Ising model on the simple cubic lattice, with J₁, J₃, J₅ and J₆

The infinite simple cubic lattice consists of the integer points (x, y, z), with metric R² = x² + y² + z². Each site has a spin σ = ±1, and H = Σ J σᵢσⱼ, counting each pair once, with couplings labelled by symmetry class.

class | R² | example | pairs per site
1 | 1 | (0,0,0) to (1,0,0) | 3
3 | 3 | (0,0,0) to (1,1,1) | 4
5 | 5 | (0,0,0) to (2,1,0) | 12
6 | 6 | (0,0,0) to (2,1,1) | 12

Bound the ground-state energy per site, E₀, for (J₁, J₃, J₅, J₆) = (−3, 1, −1, 2), (1, 1, −1, −1), (5, 1, −1, 1) and (20, −5, −4, −1).

With spatial averages C = ⟨σᵢσⱼ⟩, the energy per site is E = 3J₁C₁ + 4J₃C₃ + 12J₅C₅ + 12J₆C₆. An inequality that holds in every state of a small cluster can be averaged over all the cluster's symmetry images. That makes it a linear constraint on these moments in any configuration, periodic or not. Below, a, b, c, … are the values on a cluster's sites, in order, and brackets give the classes of their pairs. Each step adds a constraint that the last optimum violates, and minimizes E again. The steps were picked from a wider search, with the final certificate known.

For (−3, 1, −1, 2), E = −9C₁ + 4C₃ − 12C₅ + 24C₆. Term by term, E ≥ −49 at the moments (C₁, C₃, C₅, C₆) = (1, −1, 1, −1).
On the right triangle a (0,0,0), b (2,1,0), c (0,0,1) [ac in class 1; ab in 5; bc in 6], ⟨(b+c−a)²⟩ = 3 − 2C₁ − 2C₅ + 2C₆ ≥ 1, as the sum is odd, so L₁ = 1 − C₁ − C₅ + C₆ ≥ 0. It was −2 at the last optimum; now linear programming gives E ≥ −31 at (−1, −1, 1, −1).
On the equilateral triangle a (1,2,0), b (0,0,1), c (2,1,2) [all pairs in class 6], (a+b+c)² ≥ 1 gives L₂ = 1 + 3C₆ ≥ 0. It was −2; now E ≥ −21 at (−1/3, −1, 1, −1/3).
On (0,0,0), (1,2,0), (2,1,1) [bc in 3; ab in 5; ac in 6], (b+c−a)² ≥ 1 gives L₃ = 1 + C₃ − C₅ − C₆ ≥ 0. It was −2/3; now E ≥ −19 at (1/3, −1, 1/3, −1/3).
The certificate is E + 19 = 9L₁ + 6L₂ + 3L₃ + (1 + C₃), in which no term is negative. From above, a search of periodic cells suggests σ = −1 only where z ≡ 0 mod 2 (2-site cell). Per cell 2 of 6, 8 of 8, 8 of 24 and 16 of 24 pairs are antiparallel, which matches the optimum, so E₀ = −19.
Relative to the ordering energy (a uniformly random configuration’s energy minus this one’s), 19, the gap went 158%, 63%, 11%, 0, and dropping one constraint reopens it to 60% (L₁), 63% (L₂) or 11% (L₃). For general couplings the multipliers are −3J₁ on L₁, 2J₁ − 4J₅ + 4J₆ on L₂, 3J₁ − 12J₅ on L₃ and 4J₃ + 12J₅ − 3J₁ on (1 + C₃). Varying J₆ alone, the proof holds for J₆ ≥ 1/2.

For (1, 1, −1, −1), E = 3C₁ + 4C₃ − 12C₅ − 12C₆. With L₁ to L₃, E ≥ −23 at (−1, 1, 1, 1).
On the sites of L₁, (a−b+c)² ≥ 1 gives L₄ = 1 + C₁ − C₅ − C₆ ≥ 0. It was −2; now E ≥ −17 at (1, 1, 1, 1).
The certificate is E + 17 = 4L₃ + 3L₄ + 5(1 − C₅) + 5(1 − C₆). Take σ = +1 everywhere. Per cell 0 of 3, 0 of 4, 0 of 12 and 0 of 12 pairs are antiparallel, which matches the optimum, so E₀ = −17.
Relative to the ordering energy, 17, the gap went 35%, 0, and dropping one constraint reopens it to 47% (L₃) or 35% (L₄). As C₃ = 1 + L₃ − (1 − C₅) − (1 − C₆), and C₃ ≤ 1 always, any configuration within ε of E₀ has 1 − (1/5)ε ≤ C₃ ≤ 1.

For (5, 1, −1, 1), E = 15C₁ + 4C₃ − 12C₅ + 12C₆. With L₁ to L₄, E ≥ −27 at (−1, −1, 1/3, −1/3).
On (0,0,0), (1,0,0), (2,1,1) [ab in 1; bc in 3; ac in 6], (a+b+c)² ≥ 1 gives L₅ = 1 + C₁ + C₃ + C₆ ≥ 0. It was −4/3; now E ≥ −67/3 at (−1/3, −1/3, 1, −1/3).
On (0,0,0), (1,2,0), (2,0,1) [ab, ac in 5; bc in 6], (b+c−a)² ≥ 1 gives L₆ = 1 − 2C₅ + C₆ ≥ 0. It was −4/3; now E ≥ −65/3 at (−1, 1/3, 1/3, −1/3).
On the parallelogram a (1,1,0), b (−1,0,0), c (0,0,0), d (0,1,0) [bc, cd, da in 1; ab in 5], one of a = b, b ≠ c, c ≠ d, d ≠ a must fail. Their failure rates obey (1 − C₅)/2 + 3(1 + C₁)/2 ≥ 1, or L₇ = 2 + 3C₁ − C₅ ≥ 0. It was −4/3; now E ≥ −151/9 at (−5/9, −1/9, 1/3, −1/3).
On a (0,0,−1), b (0,−1,0), c (−1,0,0), d (0,0,0), e (0,1,0), f (1,1,0), g (0,0,1), k (1,0,1), l (−1,1,1), m (1,1,1), add these lines, whose means follow the arrows:
  3(ad + bd) + cd + ef + gk − (de + dg) → 7C₁
  3dl + 2dm + ek + fg − (af + bk) → 5C₃
  −(ak + bf + cf + ck + fl + kl) → −6C₅
  3(al + bl) + 2(am + bm) → 10C₆
  3ab + ac + bc + cl + eg + fk − (ae + bg + ce + cg + df + dk + el + gl) → 0, in a further class 2, with R² = 2
  2lm − (ag + be) → 0, in a further class 4, with R² = 4
Over 2¹⁰ states the least sum is −8, so L₈ = 8 + 7C₁ + 5C₃ − 6C₅ + 10C₆ ≥ 0. It was −16/9; now E ≥ −691/45 at (−5/9, 11/45, 1/3, −1/3).
On a (0,−1,0), b (−1,0,0), c (0,0,0), d (1,0,0), e (0,1,0), f (0,0,2) [ac, bc, cd, ce in 1; ab, ad, be, de in 2; ae, bd, cf in 4; af, bf, df, ef in 5], ⟨(a+b+2c+d+e−f)²⟩ = 9 + 16C₁ − 8C₅ + 8C₂ ≥ 1, so 1 + 2C₁ − C₅ + C₂ ≥ 0. On a (0,0,−1), b (0,−1,0), c (0,0,0), d (1,0,0), e (2,0,0), f (1,1,0), g (0,0,1) [ac, bc, cd, cg, de, df in 1; ab, ad, bd, bg, cf, dg, ef in 2; af, fg in 3; ag, ce in 4; ae, be, bf, eg in 5], ⟨(a+b+c−d−e−f+g)²⟩ = 7 + 8C₁ − 4C₃ − 8C₅ − 2C₂ ≥ 1, so 3 + 4C₁ − 2C₃ − 4C₅ − C₂ ≥ 0. Adding these two cancels C₂ and leaves L₉ = 4 + 6C₁ − 2C₃ − 5C₅ ≥ 0. It was −67/45; now E ≥ −14 at (−2/3, 0, 0, −1/3).
The certificate is E + 14 = (8/67)L₂ + (31/67)L₇ + (78/67)L₈ + (61/67)L₉. Take σ = −1 only where 2x + 2y + z ≡ 0, 1 mod 4 (4-site cell). Per cell 10 of 12, 8 of 16, 24 of 48 and 32 of 48 pairs are antiparallel, which matches the optimum, so E₀ = −14.
Relative to the ordering energy, 14, the gap went 93%, 60%, 55%, 20%, 9.7%, 0, and dropping one constraint reopens it to 1.7% (L₂), 12% (L₈) or 9.7% (L₉). Dropping just L₇ costs nothing. The simpler choice of σ = +1 only where x + y − z ≡ 0 mod 3 (3-site cell) has moments (−1/3, 0, 1/3, 0), so the certificate's nonzero terms are L₂ = 1, L₇ = 2/3, L₈ = 11/3 and L₉ = 1/3, and it lies (8/67)·1 + (31/67)·(2/3) + (78/67)·(11/3) + (61/67)·(1/3) = 5 above the lower bound.

For (20, −5, −4, −1), E = 60C₁ − 20C₃ − 48C₅ − 12C₆. With L₁ to L₉, E ≥ −152/3 at (−8/9, 1, −2/3, 7/9).
On the sites of L₅, (a+b−c)² ≥ 1 gives L₁₀ = 1 + C₁ − C₃ − C₆ ≥ 0. It was −5/3; now E ≥ −44 at (−2/3, 0, 0, 1/3).
On a (0,0,−1), b (0,−1,0), c (−1,0,0), d (0,0,0), e (1,1,0), f (1,0,1), g (0,1,1), k (1,1,1) [ad, bd, cd, ek, fk, gk in 1; ab, ac, bc, de, df, dg, ef, eg, fg in 2; ae, bf, cg, dk in 3; af, ag, be, bg, ce, cf in 5; ak, bk, ck in 6], ⟨(a+b+c+2d−e−f−g−k)²⟩ = 11 + 18C₁ − 10C₃ − 12C₅ − 6C₆ ≥ 1, so L₁₁ = 5 + 9C₁ − 5C₃ − 6C₅ − 3C₆ ≥ 0. It was −2; now E ≥ −532/13 at (−22/39, −6/13, 4/13, 5/39).
On a (0,0,−2), b (0,0,−1), c (0,−2,0), d (0,−1,0), e (−2,0,0), f (−1,0,0), g (0,0,0), k (1,0,0), l (2,0,0), m (0,1,0), o (0,2,0), p (0,0,1), r (0,0,2), add:
  ab + bg + cd + dg + ef + fg + gk + gm + gp + kl + mo + pr → 12C₁
  −(ad + af + ak + am + bc + be + bl + bo + cf + ck + cp + de + dl + dr + em + ep + fo + fr + ko + kr + lm + lp + mr + op) → −24C₅
  2(bp + dm + fk) − (ag + cg + eg + gl + go + gr) → 0, in class 4
Over 2¹³ states the least sum is −12, so L₁₂ = 1 + C₁ − 2C₅ ≥ 0. It was −7/39; now E ≥ −196/5 at (−3/5, −3/10, 1/5, −1/30).
On a (0,0,0), b (1,0,0), c (0,1,0), d (1,1,0), e (2,1,0), f (1,2,0), g (0,0,1), k (1,0,1), l (2,0,1), m (0,1,1), o (2,1,1), p (0,2,1), r (1,2,1), s (1,0,2), t (0,1,2), u (1,1,2), add:
  3(de + df + kl + ks + mp + mt) + bd + bk + cd + cm + gk + gm → 24C₁
  −2(ae + af + al + ap + as + at + eu + fu + lr + op + ot + rs) → −24C₅
  2(ao + ar + au) → 6C₆
  2(ef + ls + pt) − 2(ad + ak + am) → 0, in class 2
  bf + bs + ce + ct + gl + gp − 2(du + kr + mo) → 0, in class 4
Over 2¹⁶ states the least sum is −18, so L₁₃ = 3 + 4C₁ − 4C₅ + C₆ ≥ 0. It was −7/30, but (−3/5, −11/25, 1/5, 1/5) still reaches −196/5.
On a (0,0,0), b (1,0,0), c (2,0,0), d (0,1,0), e (2,1,0), f (0,2,0), g (1,2,0), k (2,2,0), l (0,0,1), m (1,0,1), o (2,0,1), p (0,1,1), r (2,1,1), s (0,2,1), t (1,2,1), u (2,2,1), add:
  2(ab + ad + bc + bm + ce + df + dp + ek + er + fg + gk + gt + lm + lp + mo + or + ps + ru + st + tu) → 40C₁
  −(ae + ag + ao + as + bf + bk + cd + cg + cl + cu + dk + ef + fl + fu + ko + ks + lr + lt + ms + mu + op + ot + pu + rs) − 2(bt + dr + ep + gm) → −32C₅
  −(ar + at + bs + bu + cp + ct + do + du + el + es + fm + fr + gl + go + km + kp) → −16C₆
  ac + af + ck + fk + lo + ls + ou + su − 2(bg + de + mt + pr) → 0, in class 4
Over 2¹⁶ states the least sum is −24, so L₁₄ = 3 + 5C₁ − 4C₅ − 2C₆ ≥ 0. It was −6/5; now E ≥ −260/7 at (−3/7, −1/35, 2/7, −1/7).
The certificate is E + 260/7 = 4L₁₁ + (12/7)L₁₂ + (24/7)L₁₃ + (12/7)L₁₄. Take σ = +1 only where x + y − z ≡ 0 mod 3 (3-site cell). Per cell 6 of 9, 6 of 12, 12 of 36 and 18 of 36 pairs are antiparallel, and the moments are (−1/3, 0, 1/3, 0), so −260/7 ≤ E₀ ≤ −36. The gap, (24/7)·(1/3) = 8/7, comes from L₁₃ = 1/3. The search did not close it.
Relative to the ordering energy, 36, the gap went 41%, 22%, 14%, 8.9%, 8.9%, 3.2%, and dropping one constraint widens it to 20% (L₁₁), 4.0% (L₁₂), 3.8% (L₁₃) or 8.9% (L₁₄). The simpler choice of σ = −1 only where y + z ≡ 0 mod 2 (2-site cell) has moments (−1/3, 1, −1/3, −1/3), so the certificate's nonzero terms are L₁₂ = 4/3, L₁₃ = 8/3 and L₁₄ = 10/3, and it lies (12/7)·(4/3) + (24/7)·(8/3) + (12/7)·(10/3) = 120/7 above the lower bound.

The searches whose results were kept took 5 s.